A few dressed operators in place of all of T1 and T2: one C–C σ bond and three C–N π bonds of malononitrile with its C3–C4 bond stretched to 2.45 Å

Malononitrile (C₃H₂N₂, SMILES N#CCC#N, with its heavy atoms numbered from the left), with its C3–C4 bond stretched from 1.45 to 2.45 Å. Its heavy atoms lie in the xy plane. Bond lengths in Å: N1–C2, C4–N5 1.14. We keep 8 electrons in 8 atom-centred combinations of RHF/6-31G* orbitals, and freeze the other 26. They are 1 = p(C3→C4), 2 = sp(C4→C3), 3 = p(N1), 4 = p(C2), 5 = p(C4), 6 = p(N5), 7 = pz(C4), 8 = pz(N5).

H = Σ h_pq E_pq + ½ Σ (pq|rs)(E_pq E_rs − δ_qr E_ps), where E_pq = a_p†a_q + b_p†b_q, and a and b annihilate up and down electrons. Our bounds are for this finite model, defined by these rounded integrals, with h_pq = h_qp, (pq|rs) = (qp|rs) = (rs|pq) and all others zero. Repulsion integrals under 2 were replaced by their mean field. All energies are in millihartree.
h11 = −2018, h22 = −2927, h33 = −1652, h44 = −1815, h55 = −2780, h66 = −2628, h77 = −2776, h88 = −2627, h12 = −90, h13 = −39, h14 = 113, h15 = 2, h16 = 1, h23 = 11, h24 = 1, h25 = 19, h26 = −1, h34 = −203, h35 = 3, h36 = −1, h45 = −8, h46 = 3, h56 = −174, h78 = −174
(11|11) = 637, (11|22) = 309, (11|33) = 190, (11|44) = 304, (11|55) = 243, (11|66) = 167, (11|77) = 243, (11|88) = 167, (22|22) = 676, (22|33) = 141, (22|44) = 187, (22|55) = 561, (22|66) = 310, (22|77) = 561, (22|88) = 310, (33|33) = 755, (33|44) = 389, (33|55) = 129, (33|66) = 105, (33|77) = 128, (33|88) = 104, (44|44) = 648, (44|55) = 163, (44|66) = 123, (44|77) = 161, (44|88) = 122, (55|55) = 629, (55|66) = 386, (55|77) = 564, (55|88) = 375, (66|66) = 750, (66|77) = 375, (66|88) = 673, (77|77) = 629, (77|88) = 386, (88|88) = 750
(12|12) = 7, (14|14) = 3, (25|25) = 77, (26|26) = 3, (27|27) = 77, (28|28) = 3, (34|34) = 7, (56|56) = 8, (57|57) = 33, (68|68) = 39, (78|78) = 8
(11|12) = −16, (11|13) = −6, (11|14) = 9, (11|24) = −2, (11|34) = −7, (11|56) = −5, (11|78) = −5, (22|12) = −2, (22|13) = 2, (22|23) = −4, (22|24) = −3, (22|34) = −2, (22|56) = −18, (22|78) = −18, (33|13) = −5, (33|14) = 7, (33|15) = −2, (33|23) = −2, (33|24) = 3, (33|25) = −8, (33|34) = −11, (44|12) = −5, (44|14) = 7, (44|15) = −3, (44|24) = 2, (44|25) = −10, (44|34) = −6, (44|45) = −3, (44|56) = −2, (44|78) = −2, (55|12) = −6, (55|13) = 2, (55|23) = −3, (55|24) = −2, (55|45) = −2, (55|56) = −5, (55|78) = −5, (66|12) = −6, (66|13) = 3, (66|23) = −2, (66|56) = −11, (66|78) = −10, (77|12) = −6, (77|13) = 2, (77|23) = −3, (77|24) = −2, (77|45) = −2, (77|56) = −5, (77|78) = −5, (88|12) = −6, (88|13) = 3, (88|23) = −2, (88|56) = −10, (88|78) = −11
(15|25) = 2, (17|27) = 2, (25|26) = −11, (27|28) = −11, (56|78) = 5, (57|68) = 6

Can we bound the energy E of the lowest singlet to within 1.5 with a few well-chosen sums of cubic operators? The variational 2-RDM (two-electron reduced density matrix) lower bound, or bootstrap, is a semidefinite program. Its unknowns are the one- and two-body moments (expectation values), and it minimizes ⟨H⟩ under conditions that the true state meets. The moments that it finds, the minimizer, need not be those of any state. They can be taken real, and averaged over spin rotations and the changes of orbitals' signs that leave H unchanged. We start with the sum rules ⟨N⟩ = 8, ⟨E_pq N⟩ = 8⟨E_pq⟩ and ⟨S²⟩ = 0, and with ⟨O†O⟩ ≥ 0 for every O that removes two electrons (the P condition), adds two (Q) or moves one (G). The three-index conditions T1 and T2 are large, so we impose them only on a few chosen operators, such as eigenvectors of their matrices at the current minimizer. Each can give a separate inequality, or a row of a small matrix, which covers their combinations too. At each step we try further conditions, shortlist them by their results, and from that list keep the cheapest that meets the target, or else the cheapest that gains at least three quarters as much as the best.

For orbital 1, say, α1 = a1†a1, β1 = b1†b1, α1′ = 1 − α1, n1 = E11, q1 = n1 − 1, and S1 is its spin. A configuration lists the number of electrons in each orbital. The upper bound comes from a trial state, here the lowest singlet eigenvector, at −12581.70. Its main configurations, with their weights rounded down, are 11111111 17.6%, 02111111 6.8%, 11111102 5.2%, 11110211 5.2%, 11201111 4.6%, 11021111 4.0%. Numbers are computed in floating point unless they are called proved. Proved bounds are rounded outwards. Unproved energies and gains can be off by 1 in their last digit, as we round them so that they add up. Working uses the printed numbers, an expectation value given without working uses the unrounded moments, and a 0 may be a small number rounded.

Step 1. P, Q and G give −12598.19, which leaves a gap of 16.49. We show a few of the moments, rounded, in units of 10⁻³. We mostly pick ones that differ a lot from the trial state's, or that a test below depends on.
moment | meaning | trial state | minimizer
S1·S4 | spin correlation of p(C3→C4) and p(C2) | −48 | −72
S2·S5 | spin correlation of sp(C4→C3) and p(C4) | 43 | 63
S2·S7 | spin correlation of sp(C4→C3) and pz(C4) | 43 | 63
S2·S8 | spin correlation of sp(C4→C3) and pz(N5) | −49 | −66
E21 | an electron from p(C3→C4) to sp(C4→C3) | 817 | 784
E41 | an electron from p(C3→C4) to p(C2) | −266 | −287
E72² | a pair from sp(C4→C3) to pz(C4) | −12 | −33
Against the trial state, the minimizer changes the terms of H that move no electrons by −30.9. Among the others, it saves most on moving an electron from p(C3→C4) to p(C2) (−5.1), then a pair from sp(C4→C3) to pz(C4) (−1.7), then a pair from sp(C4→C3) to p(C4) (−1.6).

Erdahl's T1 condition is ⟨O†O + OO†⟩ ≥ 0 for any sum O of products of three annihilators. The three-body terms cancel. T2 is like T1, but for products of a creator followed by two annihilators.
We count one eigenvector for each spin multiplet, and mark the quartets with a star. T1's lowest eigenvalues are −17, −17, −14, −14, −13, −13, −12, −12, −9.4, −9.1. T2's lowest eigenvalues are −22, −19, −19, −18, −18, −18, −17, −17, −17, −17. The lowest eigenvector of T2 begins 0.51 a2†b2a2 − 0.34 a7†b7a2 − 0.34 a5†b5a2 + 0.18 a7†a7b2 + 0.18 a5†a5b2. These terms carry 56% of its weight, and on their own give ⟨O†O + OO†⟩ = 123, so the small terms are what makes it negative.

To find the numbered tests, we scan thousands of simple three-index inequalities at the minimizer, and pick a few that it breaks, favouring short ones with a large estimated gain.

(1) This tests the amplitude for moving an electron from p(C3→C4) to sp(C4→C3) with the T1 operators u = a1a3a4 and v = a2a3a4, writing (u,v) for ⟨u†v + vu†⟩.
(u,u) = ⟨α1α3α4 + α1′α3′α4′⟩ = ⟨1 − α1 − α3 − α4 + α1α3 + α1α4 + α3α4⟩ = 1000 − 389 − 495 − 492 + 206 + 152 + 14 = −4, which is already impossible
(v,v) = ⟨α2α3α4 + α2′α3′α4′⟩ = ⟨1 − α2 − α3 − α4 + α2α3 + α2α4 + α3α4⟩ = 1000 − 630 − 495 − 492 + 278 + 328 + 14 = 3
(u,v) = ⟨−a2†a1 + a2†a1α3 + a2†a1α4⟩ = −392 + 203 + 195 = 6
For O = 2u − v, (O,O) = 4(−4) + 3 − 4(6) = −37, which is impossible. The trial state gives 0.6.

T2′ extends T2 by letting each of its two squares add its own single annihilators, on any of the same orbitals, to O. Three sets in braces give the orbitals for each of O's three factors.
A condition's cost is its number of Lagrange multipliers: one for an equation or inequality, and r(r + 1)/2 for each spin block with r rows, which makes 6304 for P, Q and G. Its gain is the rise in the bound when we add it and solve again.
To search for good orbitals for a type of condition, we estimate the gains of many choices, solve with up to three of the most promising, and list the best. Other candidates may just take the orbitals of a numbered test. In all we solve with 12 conditions, and list 11.
condition | cost | gain
lowest T1 eigenvector | 1 | 1.01
lowest T2 eigenvector | 1 | 3.30
(1) alone | 1 | 1.03
8 lowest T1 eigenvectors as separate inequalities | 8 | 4.30
8 lowest T2 eigenvectors as separate inequalities | 8 | 3.81
8 lowest T1 eigenvectors as one matrix | 36 | 4.90
8 lowest T2 eigenvectors as one matrix | 36 | 4.07
16 lowest T1 eigenvectors as one matrix | 121 | 5.88
16 lowest T2 eigenvectors as one matrix | 121 | 4.63
T1 on {2}{6,7,8}{5,6,7,8} | 141 | 2.75
T2′ on the commutators [H, a_p] | 300 | 0.00
We keep the 8 lowest T1 eigenvectors as one matrix, and the gap falls to 11.59.

Step 2. The unit is now 10⁻⁴.
moment | meaning | trial state | minimizer
q1q4 | excess electrons in p(C3→C4) times excess electrons in p(C2) | −447 | −513
S1·S4 | spin correlation of p(C3→C4) and p(C2) | −479 | −703
S2·S4 | spin correlation of sp(C4→C3) and p(C2) | 268 | 408
E41 | an electron from p(C3→C4) to p(C2) | −2657 | −2796
E52² | a pair from sp(C4→C3) to p(C4) | −116 | −328

T1's lowest eigenvalues are −109, −92, −90, −89, −83, −71*, −70, −68, −66, −60. T2's lowest eigenvalues are −148, −138, −134, −131, −130, −123, −123, −119, −115, −114*. The lowest eigenvector of T2 begins 0.24 a2†a3b1 − 0.23 a2†a4b2 + 0.22 a2†a5b2 − 0.21 a2†b4a4 + 0.20 a2†b2a2. These terms carry 24% of its weight, and on their own give ⟨O†O + OO†⟩ = 461.

(2) This tests a diagonal element of T1 on p(C3→C4), p(N1) and p(C2), with u = a1a3a4.
(u,u) = ⟨α1α3α4 + α1′α3′α4′⟩ = ⟨1 − α1 − α3 − α4 + α1α3 + α1α4 + α3α4⟩ = 10000 − 3871 − 4960 − 4933 + 2055 + 1539 + 140 = −30, which is impossible. The trial state gives 0.6.

Eigenvectors halfway to the trial state are taken at the mean of its moments and the minimizer's.
We solve with 11 conditions, and list 10.
condition | cost | gain
T1 on {1}{3}{4} | 4 | 0.45
8 lowest T1 eigenvectors as separate inequalities | 8 | 1.33
8 lowest T2 eigenvectors as separate inequalities | 8 | 1.11
16 lowest T2 eigenvectors as separate inequalities | 16 | 1.14
8 lowest T1 eigenvectors as one matrix | 29 | 1.47
8 lowest T1 eigenvectors halfway to the trial state as one matrix | 29 | 2.00
8 lowest T2 eigenvectors halfway to the trial state as one matrix | 29 | 1.76
8 lowest T2 eigenvectors as one matrix | 36 | 1.25
8 lowest T1 eigenvectors in one matrix with those kept | 121 | 2.14
T2 on {1,2}†{1,4}{3,4} | 126 | 0.18
We keep the 8 lowest T1 eigenvectors halfway to the trial state as one matrix, and the gap falls to 9.59.

Step 3.
moment | meaning | trial state | minimizer
q1q4 | excess electrons in p(C3→C4) times excess electrons in p(C2) | −447 | −515
S1·S4 | spin correlation of p(C3→C4) and p(C2) | −479 | −662
S2·S4 | spin correlation of sp(C4→C3) and p(C2) | 268 | 391
E41 | an electron from p(C3→C4) to p(C2) | −2657 | −2769
E52² | a pair from sp(C4→C3) to p(C4) | −116 | −259

T1's lowest eigenvalues are −86, −79, −70, −64, −61, −56, −55, −55, −54*, −52. T2's lowest eigenvalues are −130, −118, −114, −108, −106, −105, −103, −98, −97, −92. The lowest eigenvector of T2 begins 0.34 a7†b7a2 − 0.26 a2†b2a2 + 0.19 b7†b7b2 − 0.18 b1†b8b7 + 0.17 a4†b3a3. These terms carry 28% of its weight, and on their own give ⟨O†O + OO†⟩ = 1177.

(3) This tests the amplitude for moving an electron from p(C3→C4) to sp(C4→C3) with the T1 operators u = a1a3a4, v = a2a3a4 and w = a1a2a4.
(u,u) = ⟨α1α3α4 + α1′α3′α4′⟩ = ⟨1 − α1 − α3 − α4 + α1α3 + α1α4 + α3α4⟩ = −14, which is already impossible
(v,v) = ⟨α2α3α4 + α2′α3′α4′⟩ = ⟨1 − α2 − α3 − α4 + α2α3 + α2α4 + α3α4⟩ = 12
(w,w) = ⟨α1α2α4 + α1′α2′α4′⟩ = ⟨1 − α1 − α2 − α4 + α1α2 + α1α4 + α2α4⟩ = 29
(u,v) = ⟨−a2†a1 + a2†a1α3 + a2†a1α4⟩ = 15
(u,w) = ⟨−a3†a2 + a3†a2α1 + a3†a2α4⟩ = 6
(v,w) = ⟨a3†a1 − a3†a1α2 − a3†a1α4⟩ = −14
For O = 3u − 2v − w, (O,O) = 9(−14) + 4(12) + 29 − 12(15) − 6(6) + 4(−14) = −321, which is impossible. The trial state gives 18.

We solve with 11 conditions, and list 10.
condition | cost | gain
(3) alone | 1 | 0.31
8 lowest T1 eigenvectors as separate inequalities | 8 | 0.81
8 lowest T2 eigenvectors as separate inequalities | 8 | 0.69
16 lowest T2 eigenvectors as separate inequalities | 16 | 0.82
8 lowest T1 eigenvectors as one matrix | 36 | 0.90
8 lowest T2 eigenvectors as one matrix | 36 | 0.83
8 lowest T2 eigenvectors halfway to the trial state as one matrix | 36 | 1.15
16 lowest T1 eigenvectors as one matrix | 108 | 1.14
T2 on {1,2,3,4}†{4}{1,3} | 172 | 0.07
8 lowest T1 eigenvectors in one matrix with those kept | 277 | 1.86
We keep the 8 lowest T1 eigenvectors in one matrix with those kept, and the gap falls to 7.73.

Step 4.
moment | meaning | trial state | minimizer
q1q4 | excess electrons in p(C3→C4) times excess electrons in p(C2) | −447 | −522
S1·S4 | spin correlation of p(C3→C4) and p(C2) | −479 | −643
S2·S8 | spin correlation of sp(C4→C3) and pz(N5) | −492 | −659
E41 | an electron from p(C3→C4) to p(C2) | −2657 | −2763
E72² | a pair from sp(C4→C3) to pz(C4) | −117 | −249
Against the trial state, the minimizer changes the terms of H that move no electrons by −14.6. Among the others, it saves most on moving an electron from p(C3→C4) to p(C2) (−2.7), then a pair from sp(C4→C3) to pz(C4) (−1.0), then a pair from sp(C4→C3) to p(C4) (−0.9).

T1's lowest eigenvalues are −70, −56, −53, −41, −39, −37, −34, −32, −30, −29. T2's lowest eigenvalues are −107, −98, −94, −88, −87, −81, −78, −77, −72, −70. The lowest eigenvector of T2 begins 0.41 a5†b5a2 + 0.31 b2†b6b5 − 0.24 a5†a5b2 + 0.24 a6†b6a2 − 0.23 a2†b2a2. These terms carry 43% of its weight, and on their own give ⟨O†O + OO†⟩ = 245.

(4) This tests the amplitude for moving an electron from p(C3→C4) to sp(C4→C3) with the T1 operators u = a1a3a4, v = a2a3a4 and w = a1a2a4.
(u,u) = ⟨α1α3α4 + α1′α3′α4′⟩ = ⟨1 − α1 − α3 − α4 + α1α3 + α1α4 + α3α4⟩ = −12, which is already impossible
(v,v) = ⟨α2α3α4 + α2′α3′α4′⟩ = ⟨1 − α2 − α3 − α4 + α2α3 + α2α4 + α3α4⟩ = 12
(w,w) = ⟨α1α2α4 + α1′α2′α4′⟩ = ⟨1 − α1 − α2 − α4 + α1α2 + α1α4 + α2α4⟩ = 36
(u,v) = ⟨−a2†a1 + a2†a1α3 + a2†a1α4⟩ = 8
(u,w) = ⟨−a3†a2 + a3†a2α1 + a3†a2α4⟩ = 2
(v,w) = ⟨a3†a1 − a3†a1α2 − a3†a1α4⟩ = −8
For O = 5u − 2v − w, (O,O) = 25(−12) + 4(12) + 36 − 20(8) − 10(2) + 4(−8) = −428, which is impossible. The trial state gives 26.2.

We solve with 11 conditions, and list 10.
condition | cost | gain
lowest T1 eigenvector | 1 | 0.17
lowest T2 eigenvector | 1 | 0.10
(4) alone | 1 | 0.19
8 lowest T1 eigenvectors as separate inequalities | 8 | 0.33
8 lowest T2 eigenvectors as separate inequalities | 8 | 0.19
8 lowest T1 eigenvectors as one matrix | 36 | 0.44
8 lowest T2 eigenvectors as one matrix | 36 | 0.29
16 lowest T2 eigenvectors as one matrix | 121 | 0.46
T1 on {1,2}{2,3}{2,4,6} | 199 | 0.35
8 lowest T1 eigenvectors in one matrix with those kept | 497 | 1.07
We keep the 8 lowest T1 eigenvectors in one matrix with those kept, and the gap falls to 6.66.

Step 5.
moment | meaning | trial state | minimizer
q1q4 | excess electrons in p(C3→C4) times excess electrons in p(C2) | −447 | −512
S1·S4 | spin correlation of p(C3→C4) and p(C2) | −479 | −605
S2·S6 | spin correlation of sp(C4→C3) and p(N5) | −493 | −581
E41 | an electron from p(C3→C4) to p(C2) | −2657 | −2747
E52² | a pair from sp(C4→C3) to p(C4) | −116 | −223

T1's lowest eigenvalues are −49, −43, −42, −40, −35, −33, −27, −25, −24, −24. T2's lowest eigenvalues are −125, −119, −103, −93, −90, −86, −74, −69, −65, −62. The lowest eigenvector of T2 begins 0.44 a4†b3a3 − 0.38 b3†b4b3 + 0.30 a3†b4a4 − 0.28 a3†a4b3 + 0.19 b4†b4b3. These terms carry 54% of its weight, and on their own give ⟨O†O + OO†⟩ = 1882.

(5) This tests the amplitude for moving an electron from p(C3→C4) to sp(C4→C3) with the T1 operators u = a1a3a4 and v = a2a3a4.
(u,u) = ⟨α1α3α4 + α1′α3′α4′⟩ = ⟨1 − α1 − α3 − α4 + α1α3 + α1α4 + α3α4⟩ = −14, which is already impossible
(v,v) = ⟨α2α3α4 + α2′α3′α4′⟩ = ⟨1 − α2 − α3 − α4 + α2α3 + α2α4 + α3α4⟩ = 8
(u,v) = ⟨−a2†a1 + a2†a1α3 + a2†a1α4⟩ = 3
For O = 4u − v, (O,O) = 16(−14) + 8 − 8(3) = −240, which is impossible. The trial state gives 13.1.

We solve with 11 conditions, and list 10.
condition | cost | gain
lowest T2 eigenvector | 1 | 0.03
(5) with any coefficients | 3 | 0.16
8 lowest T1 eigenvectors as separate inequalities | 8 | 0.18
8 lowest T2 eigenvectors as separate inequalities | 8 | 0.19
8 lowest T1 eigenvectors as one matrix | 36 | 0.27
8 lowest T2 eigenvectors as one matrix | 36 | 0.21
8 lowest T2 eigenvectors halfway to the trial state as one matrix | 36 | 0.48
16 lowest T1 eigenvectors as one matrix | 97 | 0.38
T1 on {1,4}{3,4}{1,2,3} | 130 | 0.38
8 lowest T1 eigenvectors in one matrix with those kept | 781 | 0.54
We keep the 8 lowest T2 eigenvectors halfway to the trial state as one matrix, and the gap falls to 6.18.

Step 6.
moment | meaning | trial state | minimizer
q1q4 | excess electrons in p(C3→C4) times excess electrons in p(C2) | −447 | −510
S1·S4 | spin correlation of p(C3→C4) and p(C2) | −479 | −598
S2·S6 | spin correlation of sp(C4→C3) and p(N5) | −493 | −597
E41 | an electron from p(C3→C4) to p(C2) | −2657 | −2746
E52² | a pair from sp(C4→C3) to p(C4) | −116 | −222

T1's lowest eigenvalues are −32, −29, −28, −26, −23, −21, −21*, −21, −20, −18. T2's lowest eigenvalues are −56, −54, −49, −44, −43, −38, −38, −37, −36, −35. The lowest eigenvector of T2 begins 0.31 a5†b2a2 + 0.29 b5†b2b1 + 0.28 a5†a2b1 − 0.23 a6†b1a1 − 0.19 b1†b6b5. These terms carry 35% of its weight, and on their own give ⟨O†O + OO†⟩ = 99.

(6) This tests the amplitude for moving two electrons from p(C3→C4) and p(N1) to pz(C4) and pz(N5) with the T1 operators u = a1a3a4 and v = a4a7a8.
(u,u) = ⟨α1α3α4 + α1′α3′α4′⟩ = ⟨1 − α1 − α3 − α4 + α1α3 + α1α4 + α3α4⟩ = 10000 − 3888 − 4976 − 4927 + 2057 + 1581 + 139 = −14, which is already impossible
(v,v) = ⟨α4α7α8 + α4′α7′α8′⟩ = ⟨1 − α4 − α7 − α8 + α4α7 + α4α8 + α7α8⟩ = 10000 − 4927 − 4668 − 5322 + 2300 + 2635 + 38 = 56
(u,v) = ⟨a7†a8†a3a1⟩ = 6
For O = 13u − v, (O,O) = 169(−14) + 56 − 26(6) = −2466, which is impossible. The trial state gives 143.

condition | cost | gain
lowest T1 eigenvector | 1 | 0.14
(6) alone | 1 | 0.13
8 lowest T1 eigenvectors as separate inequalities | 8 | 0.28
8 lowest T2 eigenvectors as separate inequalities | 8 | 0.21
8 lowest T1 eigenvectors as one matrix | 29 | 0.32
8 lowest T2 eigenvectors as one matrix | 36 | 0.30
8 lowest T2 eigenvectors halfway to the trial state as one matrix | 36 | 0.47
8 lowest T2 eigenvectors in one matrix with those kept | 136 | 0.40
T1 on {1,4}{1,3,4}{2,3,4} | 146 | 0.42
8 lowest T1 eigenvectors in one matrix with those kept | 744 | 0.53
We keep the 8 lowest T2 eigenvectors halfway to the trial state as one matrix, and the gap falls to 5.71.

We stop here, at our limit of six steps.

These six additions cost 911, and fall short of the target. Leaving out each addition in turn would lose 0.00, 0.00, 0.00, 1.27, 0.70 and 0.47. For comparison, P, Q and G would leave 4.50 with all of T1 at a cost of 15792, or 1.06 with all of T2′ at a cost of 164856.

For the conditions that we kept, the Lagrange multipliers write H as a constant plus terms with nonnegative expectation values (a sum-of-squares certificate, too long to print). Rounding them and the trial state, checking in exact arithmetic and rounding the result outwards proves −12587.41 ≤ E ≤ −12581.69.
Evaluating the certificate in the trial state shows where the remaining gap is, rounded so as to add up: 0.58 in P, 0.41 in Q, 2.95 in G, 0.03 in step 2's addition, 0.03 in step 3's addition, 1.25 in step 4's addition, 0.31 in step 5's addition and 0.15 in step 6's addition. The other condition has under 0.01.